A few dressed operators in place of all of T1 and T2: 8 electrons in 6 orbitals of the molecule FO[SiH3] with its F–O bond stretched to 1.85 Å

The molecule FH₃OSi (SMILES FO[SiH3]), with its F–O bond stretched from 1.41 to 1.85 Å. Its heavy atoms lie in the xy plane. Bond lengths in Å: O–Si 1.65. We keep 8 electrons in 6 localized RHF/6-31G orbitals, and freeze the other 26. Filled in the mean field: 1 = σ(O–Si), 2 = pz(O), 3 = p(F), 4 = σ(F–O). Empty: 5 = σ*(F–O), 6 = σ*(O–Si).

H = Σ h_pq E_pq + ½ Σ (pq|rs)(E_pq E_rs − δ_qr E_ps), where E_pq = a_p†a_q + b_p†b_q, and a and b annihilate up and down electrons. Our bounds are for this finite model, defined by these rounded integrals, with h_pq = h_qp, (pq|rs) = (qp|rs) = (rs|pq) and all others zero. Repulsion integrals under 3 were replaced by their mean field. All energies are in millihartree.
h11 = −4575, h22 = −4052, h33 = −3767, h44 = −4064, h55 = −4042, h66 = −2326, h13 = 1, h14 = −130, h15 = 89, h16 = −610, h34 = 2, h35 = −3, h36 = 5, h45 = 148, h46 = 62, h56 = 9
(11|11) = 852, (11|22) = 690, (11|33) = 258, (11|44) = 424, (11|55) = 555, (11|66) = 471, (22|22) = 772, (22|33) = 268, (22|44) = 436, (22|55) = 569, (22|66) = 395, (33|33) = 911, (33|44) = 611, (33|55) = 507, (33|66) = 198, (44|44) = 613, (44|55) = 577, (44|66) = 274, (55|55) = 636, (55|66) = 332, (66|66) = 382
(12|12) = 86, (14|14) = 30, (15|15) = 54, (16|16) = 94, (24|24) = 14, (25|25) = 27, (26|26) = 16, (34|34) = 30, (35|35) = 19, (45|45) = 241, (46|46) = 6, (56|56) = 11
(11|13) = 6, (11|16) = 163, (11|34) = −4, (11|36) = 3, (11|45) = −194, (11|56) = 11, (22|13) = 3, (22|14) = 5, (22|16) = 149, (22|45) = −195, (22|46) = −7, (22|56) = 14, (33|14) = 19, (33|15) = −22, (33|16) = 21, (33|34) = 4, (33|35) = 3, (33|36) = −6, (33|45) = 252, (33|46) = −15, (44|14) = 26, (44|15) = −27, (44|16) = 67, (44|34) = 3, (44|36) = −3, (44|45) = 91, (44|46) = −13, (55|14) = 17, (55|15) = −16, (55|16) = 116, (55|34) = 3, (55|45) = −35, (55|46) = −10, (55|56) = 8, (66|13) = 3, (66|14) = −6, (66|15) = 6, (66|16) = 30, (66|34) = −3, (66|45) = −87, (66|46) = 5, (66|56) = 4
(12|24) = 6, (12|25) = −8, (12|26) = 23, (14|15) = −39, (14|16) = 4, (14|46) = 5, (14|56) = −14, (15|45) = −4, (15|46) = −10, (15|56) = 20, (16|45) = −60, (16|46) = −6, (16|56) = 6, (24|25) = −19, (34|35) = 23, (36|45) = −3, (45|46) = −4, (45|56) = −6, (46|56) = −7

Can we bound the energy E of the lowest singlet to within 0.15 with a few well-chosen sums of cubic operators? The variational 2-RDM (two-electron reduced density matrix) lower bound, or bootstrap, is a semidefinite program. Its unknowns are the one- and two-body moments (expectation values), and it minimizes ⟨H⟩ under conditions that the true state meets. The moments that it finds, the minimizer, need not be those of any state. They can be taken real, and averaged over spin rotations and the changes of orbitals' signs that leave H unchanged. We start with the sum rules ⟨N⟩ = 8, ⟨E_pq N⟩ = 8⟨E_pq⟩ and ⟨S²⟩ = 0, and with ⟨O†O⟩ ≥ 0 for every O that removes two electrons (the P condition), adds two (Q) or moves one (G). The three-index conditions T1 and T2 are large, so we impose them only on a few chosen operators, such as eigenvectors of their matrices at the current minimizer. Each can give a separate inequality, or a row of a small matrix, which covers their combinations too. At each step we try further conditions, shortlist them by their results, and from that list keep the cheapest that meets the target, or else the cheapest that gains at least three quarters as much as the best.

For orbital 1, say, α1 = a1†a1, β1 = b1†b1, α1′ = 1 − α1, n1 = E11, m1 = 2 − n1, S1 is its spin, and z1 and d1 project on zero and double occupation. A configuration lists the number of electrons in each orbital. The upper bound comes from a trial state, here the lowest singlet eigenvector, at −19437.586. Its main configurations, with their weights rounded down, are 222200 87.2%, 222020 10.7%, 222110 1.0%, 122111 0.27%, 022202 0.16%, 222011 0.11%. Numbers are computed in floating point unless they are called proved. Proved bounds are rounded outwards. Unproved energies and gains can be off by 1 in their last digit, as we round them so that they add up. Working uses the printed numbers, an expectation value given without working uses the unrounded moments, and a 0 may be a small number rounded.

Step 1. P, Q and G give −19440.200, which leaves a gap of 2.614. We show a few of the moments, rounded, in units of 10⁻⁴. We mostly pick ones that differ a lot from the trial state's, or that a test below depends on.
moment | meaning | trial state | minimizer
n6 | electrons in σ*(O–Si) | 100 | 142
m1n5 | holes in σ(O–Si) times electrons in σ*(F–O) | 82 | 150
m1n6 | holes in σ(O–Si) times electrons in σ*(O–Si) | 125 | 187
m3n6 | holes in p(F) times electrons in σ*(O–Si) | 1 | 50
n5n6 | electrons in σ*(F–O) times electrons in σ*(O–Si) | 67 | 188
E61² | a pair from σ(O–Si) to σ*(O–Si) | −902 | −1108
E61E54 | electrons from σ(O–Si) to σ*(O–Si) and from σ(F–O) to σ*(F–O) | 844 | 1001
Against the trial state, the minimizer changes the terms of H that move no electrons by +2.70. Among the others, it saves most on moving a pair from σ(O–Si) to σ*(O–Si) (−1.93), then two electrons from σ(O–Si) and σ(F–O) to σ*(F–O) and σ*(O–Si) (−1.92), then an electron from σ(O–Si) to σ*(O–Si) (−0.74).

Erdahl's T1 condition is ⟨O†O + OO†⟩ ≥ 0 for any sum O of products of three annihilators. The three-body terms cancel. T2 is like T1, but for products of a creator followed by two annihilators.
We count one eigenvector for each spin multiplet, and mark the quartets with a star. T1's lowest eigenvalues are −19, −17, −14, −12, −10, −7.9, −6.1. T2's lowest eigenvalues are −42, −39, −36, −35, −31, −29, −27. The lowest eigenvector of T2 begins 0.50 a6†b5a5 + 0.29 b5†b6b4 + 0.23 a5†b6a4 − 0.23 a4†a5b1 − 0.21 b1†b6b1. These terms carry 48% of its weight, and on their own give ⟨O†O + OO†⟩ = 1021, so the small terms are what makes it negative.

To find the numbered tests, we scan thousands of simple three-index inequalities at the minimizer, and pick a few that it breaks, favouring short ones with a large estimated gain.

(1) This tests the amplitude for moving two electrons from σ(F–O) and σ*(F–O) to σ(O–Si) and σ*(O–Si) with the T2 operators u = b1†a1a4, v = b5†a1a6 and w = b6†a4a6, writing (u,v) for ⟨u†v + vu†⟩.
(u,u) = ⟨α1β1′α4 + α1′β1α4′⟩ = ⟨β1′ − α1′β1′ + α1′α4′ − β1′α4′⟩ = 61 − 38 + 18 − 31 = 10
(v,v) = ⟨α1β5′α6 + α1′β5α6′⟩ = ⟨α6 + α1′β5 − α1′α6 − β5α6⟩ = 71 + 43 − 57 − 59 = −2, which is already impossible
(w,w) = ⟨α4α6β6′ + α4′α6′β6⟩ = ⟨α6 − α4′α6 + α4′β6 − α6β6⟩ = 71 − 30 + 38 − 37 = 42
(u,v) = ⟨−a6†b1†b5a4⟩ = −9
(u,w) = ⟨a1†b6†b1a6⟩ = 21
(v,w) = ⟨−a1†b6†b5a4⟩ = −5
For O = 2u + 2v − w, (O,O) = 4(10) + 4(−2) + 42 + 8(−9) − 4(21) − 4(−5) = −62, which is impossible. The trial state gives 29.8. Mixing in 62/91.8 ≈ 68% of the trial state would repair it, so alone it can close at most that much of the gap.

T2′ extends T2 by letting each of its two squares add its own single annihilators, on any of the same orbitals, to O. Three sets in braces give the orbitals for each of O's three factors. Eigenvectors halfway to the trial state are taken at the mean of its moments and the minimizer's. Hastings's perturbative operators are [T, a_p] for empty p and [T†, a_p] for filled p, where T = ½ Σ (pi|qj) E_pi E_qj/(ε_i + ε_j − ε_p − ε_q), over filled i, j and empty p, q, has the double excitations of first-order perturbation theory, and ε is the diagonal of the Fock matrix.
A condition's cost is its number of Lagrange multipliers: one for an equation or inequality, and r(r + 1)/2 for each spin block with r rows, which makes 2034 for P, Q and G. Its gain is the rise in the bound when we add it and solve again.
To search for good orbitals for a type of condition, we estimate the gains of many choices, solve with up to three of the most promising, and list the best. Other candidates may just take the orbitals of a numbered test. In all we solve with 13 conditions, and list 12.
condition | cost | gain
lowest T1 eigenvector | 1 | 0.224
lowest T2 eigenvector | 1 | 0.446
(1) alone | 1 | 0.270
5 lowest T1 eigenvectors as separate inequalities | 5 | 0.317
5 lowest T2 eigenvectors as separate inequalities | 5 | 0.770
5 lowest T1 eigenvectors as one matrix | 15 | 0.393
5 lowest T1 eigenvectors halfway to the trial state as one matrix | 15 | 0.415
5 lowest T2 eigenvectors as one matrix | 15 | 0.920
5 lowest T2 eigenvectors halfway to the trial state as one matrix | 15 | 1.015
T1 on {6}{5,6}{1,4,5} | 39 | 0.123
T2′ on the commutators [H, a_p] | 171 | 0.000
T2′ on the perturbative operators | 171 | 0.005
We keep the 5 lowest T2 eigenvectors as separate inequalities, and the gap falls to 1.844.

Step 2. The unit is now 10⁻⁵.
moment | meaning | trial state | minimizer
m2 | holes in pz(O) | 228 | 796
m3 | holes in p(F) | 60 | 545
z1 | σ(O–Si) empty | 246 | 337
n5n6 | electrons in σ*(F–O) times electrons in σ*(O–Si) | 666 | 1558
E54 | an electron from σ(F–O) to σ*(F–O) | −8589 | −8579

T1's lowest eigenvalues are −119, −82, −50, −45, −33, −24, −15. T2's lowest eigenvalues are −286, −258, −238, −220, −205, −193, −184. The lowest eigenvector of T2 begins 0.48 a4†a5b4 + 0.28 b5†b6b4 + 0.27 b4†b5b4 + 0.26 a5†b6a4 + 0.21 a5†b5a5. These terms carry 49% of its weight, and on their own give ⟨O†O + OO†⟩ = 9312.

(2) This tests the amplitude for moving two electrons from σ(F–O) and σ*(F–O) to σ(O–Si) and σ*(O–Si) with the T2 operators u = b1†a1a4, v = b5†a1a6 and w = b6†a4a6.
(u,u) = ⟨α1β1′α4 + α1′β1α4′⟩ = ⟨β1′ − α1′β1′ + α1′α4′ − β1′α4′⟩ = 544 − 337 + 125 − 263 = 69
(v,v) = ⟨α1β5′α6 + α1′β5α6′⟩ = ⟨α6 + α1′β5 − α1′α6 − β5α6⟩ = 631 + 375 − 511 − 491 = 4
(w,w) = ⟨α4α6β6′ + α4′α6′β6⟩ = ⟨α6 − α4′α6 + α4′β6 − α6β6⟩ = 631 − 207 + 290 − 339 = 375
(u,v) = ⟨−a6†b1†b5a4⟩ = −43
(u,w) = ⟨a1†b6†b1a6⟩ = 191
(v,w) = ⟨−a1†b6†b5a4⟩ = −1
For O = 2u + v − w, (O,O) = 4(69) + 4 + 375 + 4(−43) − 4(191) − 2(−1) = −279, which is impossible. The trial state gives 116.

condition | cost | gain
5 lowest T1 eigenvectors as separate inequalities | 5 | 0.121
5 lowest T2 eigenvectors as separate inequalities | 5 | 0.520
(2) with any coefficients | 6 | 0.086
8 lowest T1 eigenvectors as separate inequalities | 8 | 0.127
10 lowest T2 eigenvectors as separate inequalities | 10 | 0.550
5 lowest T1 eigenvectors as one matrix | 15 | 0.140
5 lowest T1 eigenvectors halfway to the trial state as one matrix | 15 | 0.149
5 lowest T2 eigenvectors as one matrix | 15 | 0.621
5 lowest T2 eigenvectors in one matrix with those kept | 55 | 0.862
T1 on {6}{1,4,5}{4,5,6} | 72 | 0.024
We keep the 5 lowest T2 eigenvectors in one matrix with those kept, and the gap falls to 0.982.

Step 3.
moment | meaning | trial state | minimizer
d6 | σ*(O–Si) doubly occupied | 229 | 288
m4 | holes in σ(F–O) | 23281 | 24400
n5 | electrons in σ*(F–O) | 23538 | 24848
z1 | σ(O–Si) empty | 246 | 290
E54 | an electron from σ(F–O) to σ*(F–O) | −8589 | −9394

T1's lowest eigenvalues are −112, −64, −39, −39, −6.2. T2's lowest eigenvalues are −156, −136, −133, −123, −111, −111*, −103. The lowest eigenvector of T2 begins 0.33 a6†b6a5 − 0.32 a1†a5b1 + 0.27 a5†b5a1 + 0.25 a1†b5a1 − 0.24 a6†b6a4. These terms carry 40% of its weight, and on their own give ⟨O†O + OO†⟩ = 6322.

(3) This tests the amplitude for moving an electron from σ*(F–O) to σ*(O–Si) with the T2 operators u = b1†a1a4, v = b6†a4a6 and w = b5†a4a6.
(u,u) = ⟨α1β1′α4 + α1′β1α4′⟩ = ⟨β1′ − α1′β1′ + α1′α4′ − β1′α4′⟩ = 481 − 290 + 92 − 216 = 67
(v,v) = ⟨α4α6β6′ + α4′α6′β6⟩ = ⟨α6 − α4′α6 + α4′β6 − α6β6⟩ = 559 − 204 + 229 − 288 = 296
(w,w) = ⟨α4β5′α6 + α4′β5α6′⟩ = ⟨α6 + α4′β5 − α4′α6 − β5α6⟩ = 559 + 11394 − 204 − 292 = 11457
(u,v) = ⟨a1†b6†b1a6⟩ = 156
(u,w) = ⟨a6†b1†b5a1⟩ = 11
(v,w) = ⟨b6†b5α4′ − b6†b5α6⟩ = −747 − 35 = −782
For O = 20u − 12v − w, (O,O) = 400(67) + 144(296) + 11457 − 480(156) − 40(11) + 24(−782) = −13207, which is impossible. The trial state gives 5689. So alone it can close at most 13207/18896 ≈ 70% of the gap.

We solve with 11 conditions, and list 9.
condition | cost | gain
lowest T1 eigenvector | 1 | 0.094
lowest T2 eigenvector | 1 | 0.144
(3) alone | 1 | 0.053
5 lowest T1 eigenvectors as separate inequalities | 5 | 0.112
5 lowest T2 eigenvectors as separate inequalities | 5 | 0.168
5 lowest T1 eigenvectors as one matrix | 15 | 0.147
5 lowest T2 eigenvectors as one matrix | 15 | 0.200
T2 on {1,4,6}†{1}{6} | 27 | 0.029
5 lowest T2 eigenvectors in one matrix with those kept | 120 | 0.285
We keep the 5 lowest T2 eigenvectors in one matrix with those kept, and the gap falls to 0.697.

Step 4.
moment | meaning | trial state | minimizer
m1 | holes in σ(O–Si) | 968 | 885
m3 | holes in p(F) | 60 | 301
m4n6 | holes in σ(F–O) times electrons in σ*(O–Si) | 812 | 747
S3·S5 | spin correlation of p(F) and σ*(F–O) | −10 | −97
E61² | a pair from σ(O–Si) to σ*(O–Si) | −9022 | −9178
Against the trial state, the minimizer changes the terms of H that move no electrons by −1.46. Among the others, it saves most on moving a pair from σ(O–Si) to σ*(O–Si) (−0.15), then a pair from pz(O) to σ*(O–Si) (−0.12), then a pair from p(F) to σ*(F–O) (−0.10).

T1's lowest eigenvalues are −38, −25, −24, −17, −11, −4.0. T2's lowest eigenvalues are −110, −95, −94, −85, −83*, −80, −73*. The lowest eigenvector of T2 begins 0.30 a4†a5b4 + 0.28 b4†b5b4 + 0.23 a5†b5a5 + 0.21 b1†b6b1 + 0.20 b5†b5b4. These terms carry 31% of its weight, and on their own give ⟨O†O + OO†⟩ = 12808.

(4) This tests the amplitude for moving an electron from σ*(F–O) to σ*(O–Si) with the T2 operators u = b4†a1a6, v = b1†a4a6 and w = b4†a1a5.
(u,u) = ⟨α1β4′α6 + α1′β4α6′⟩ = ⟨α1′ − α1′β4′ − α1′α6 + β4′α6⟩ = 443 − 189 − 395 + 196 = 55
(v,v) = ⟨β1′α4α6 + β1α4′α6′⟩ = ⟨α4′ − β1′α4′ + β1′α6 − α4′α6⟩ = 11514 − 189 + 246 − 178 = 11393
(w,w) = ⟨α1β4′α5 + α1′β4α5′⟩ = ⟨α1′ − α1′β4′ − α1′α5 + β4′α5⟩ = 443 − 189 − 212 + 10913 = 10955
(u,v) = ⟨−a4†b4†b1a1⟩ = −654
(u,w) = ⟨−a6†a5α1′ + a6†a5β4′⟩ = −54 + (−736) = −790
(v,w) = 0
For O = 15u + v + w, (O,O) = 225(55) + 11393 + 10955 + 30(−654) + 30(−790) + 2(0) = −8597, which is impossible. The trial state gives 1885. So alone it can close at most 8597/10482 ≈ 82% of the gap.

condition | cost | gain
lowest T1 eigenvector | 1 | 0.038
(4) alone | 1 | 0.040
5 lowest T1 eigenvectors as separate inequalities | 5 | 0.064
5 lowest T2 eigenvectors as separate inequalities | 5 | 0.095
6 lowest T1 eigenvectors as separate inequalities | 6 | 0.064
5 lowest T2 eigenvectors as one matrix | 11 | 0.104
5 lowest T2 eigenvectors halfway to the trial state as one matrix | 11 | 0.157
T2 on {1,4}†{1}{6} | 13 | 0.008
5 lowest T1 eigenvectors as one matrix | 15 | 0.081
5 lowest T2 eigenvectors in one matrix with those kept | 191 | 0.179
We keep the 5 lowest T2 eigenvectors halfway to the trial state as one matrix, and the gap falls to 0.540.

Step 5.
moment | meaning | trial state | minimizer
m3 | holes in p(F) | 60 | 226
z2 | pz(O) empty | 114 | 139
S2·S5 | spin correlation of pz(O) and σ*(F–O) | 0 | −49
S4·S5 | spin correlation of σ(F–O) and σ*(F–O) | −918 | −691
E61E54 | electrons from σ(O–Si) to σ*(O–Si) and from σ(F–O) to σ*(F–O) | 8442 | 8623

T1's lowest eigenvalues are −51, −29, −29, −24, −11, −2.0, −1.8. T2's lowest eigenvalues are −95, −87, −76, −71, −64, −62, −60*. The lowest eigenvector of T2 begins 0.40 a4†a5b4 + 0.32 b4†b5b4 + 0.25 b5†b5b4 + 0.23 a3†a5b4 + 0.20 a5†b5a5. These terms carry 42% of its weight, and on their own give ⟨O†O + OO†⟩ = 10791.

(5) This tests the amplitude for moving an electron from σ(F–O) to σ*(F–O) with the T2 operators u = b2†a2a5, v = b2†a2a4 and w = b3†a3a5.
(u,u) = ⟨α2β2′α5 + α2′β2α5′⟩ = ⟨α2′ − α2′β2′ − α2′α5 + β2′α5⟩ = 187 − 139 − 179 + 147 = 16
(v,v) = ⟨α2β2′α4 + α2′β2α4′⟩ = ⟨β2′ − α2′β2′ + α2′α4′ − β2′α4′⟩ = 187 − 139 + 6 − 33 = 21
(w,w) = ⟨α3β3′α5 + α3′β3α5′⟩ = ⟨α3′ − α3′β3′ − α3′α5 + β3′α5⟩ = 113 − 26 − 106 + 58 = 39
(u,v) = ⟨−a5†a4α2′ + a5†a4β2′⟩ = −(−5) + (−36) = −31
(u,w) = ⟨−a2†b3†b2a3⟩ = −23
(v,w) = 0
For O = 4u + 3v + 2w, (O,O) = 16(16) + 9(21) + 4(39) + 24(−31) + 16(−23) + 12(0) = −511, which is impossible. The trial state gives 26.2.

condition | cost | gain
(5) alone | 1 | 0.009
5 lowest T1 eigenvectors as separate inequalities | 5 | 0.050
5 lowest T2 eigenvectors as separate inequalities | 5 | 0.041
7 lowest T1 eigenvectors as separate inequalities | 7 | 0.050
4 lowest T1 eigenvectors halfway to the trial state as one matrix | 10 | 0.070
5 lowest T2 eigenvectors halfway to the trial state as one matrix | 11 | 0.136
5 lowest T1 eigenvectors as one matrix | 15 | 0.067
5 lowest T2 eigenvectors as one matrix | 15 | 0.063
T2 on {1,4,5,6}†{1}{6} | 46 | 0.004
5 lowest T2 eigenvectors in one matrix with those kept | 301 | 0.174
We keep the 5 lowest T2 eigenvectors halfway to the trial state as one matrix, and the gap falls to 0.404.

Step 6. The unit is now 10⁻⁴.
moment | meaning | trial state | minimizer
m3 | holes in p(F) | 6 | 24
m4 | holes in σ(F–O) | 2328 | 2280
S4·S5 | spin correlation of σ(F–O) and σ*(F–O) | −92 | −78
E62² | a pair from pz(O) to σ*(O–Si) | −226 | −304
E51E64 | electrons from σ(O–Si) to σ*(F–O) and from σ(F–O) to σ*(O–Si) | −30 | −75

T1's lowest eigenvalues are −4.2, −3.1, −2.1, −0.6, −0.4. T2's lowest eigenvalues are −7.3, −6.0, −5.8, −5.4, −5.1*, −4.9, −4.5. The lowest eigenvector of T2 begins 0.32 b3†b6b1 + 0.27 a6†b6a5 + 0.25 a4†b6a1 + 0.24 a3†b6a1 − 0.23 b1†b6b3. These terms carry 35% of its weight, and on their own give ⟨O†O + OO†⟩ = 8.

condition | cost | gain
lowest T1 eigenvector | 1 | 0.029
lowest T2 eigenvector | 1 | 0.021
5 lowest T1 eigenvectors as separate inequalities | 5 | 0.030
5 lowest T2 eigenvectors as separate inequalities | 5 | 0.031
3 lowest T1 eigenvectors halfway to the trial state as one matrix | 6 | 0.038
5 lowest T2 eigenvectors as one matrix | 11 | 0.035
5 lowest T1 eigenvectors as one matrix | 15 | 0.031
5 lowest T2 eigenvectors in one matrix with those kept | 384 | 0.150
We keep the 5 lowest T2 eigenvectors in one matrix with those kept, and the gap falls to 0.254.

We stop here, at our limit of six steps.

These six additions cost 586, and fall short of the target. Leaving out each addition in turn would lose 0.000, 0.000, 0.000, 0.000, 0.000 and 0.150. For comparison, P, Q and G would leave 1.742 with all of T1 at a cost of 2695, or 0.014 with all of T2′ at a cost of 30201.

For the conditions that we kept, the Lagrange multipliers write H as a constant plus terms with nonnegative expectation values (a sum-of-squares certificate, too long to print). Rounding them and the trial state, checking in exact arithmetic and rounding the result outwards proves −19437.841 ≤ E ≤ −19437.586.
Evaluating the certificate in the trial state shows where the remaining gap is, rounded so as to add up: 0.012 in P, 0.055 in Q, 0.034 in G and 0.153 in step 6's addition. The other conditions have under 0.001 each.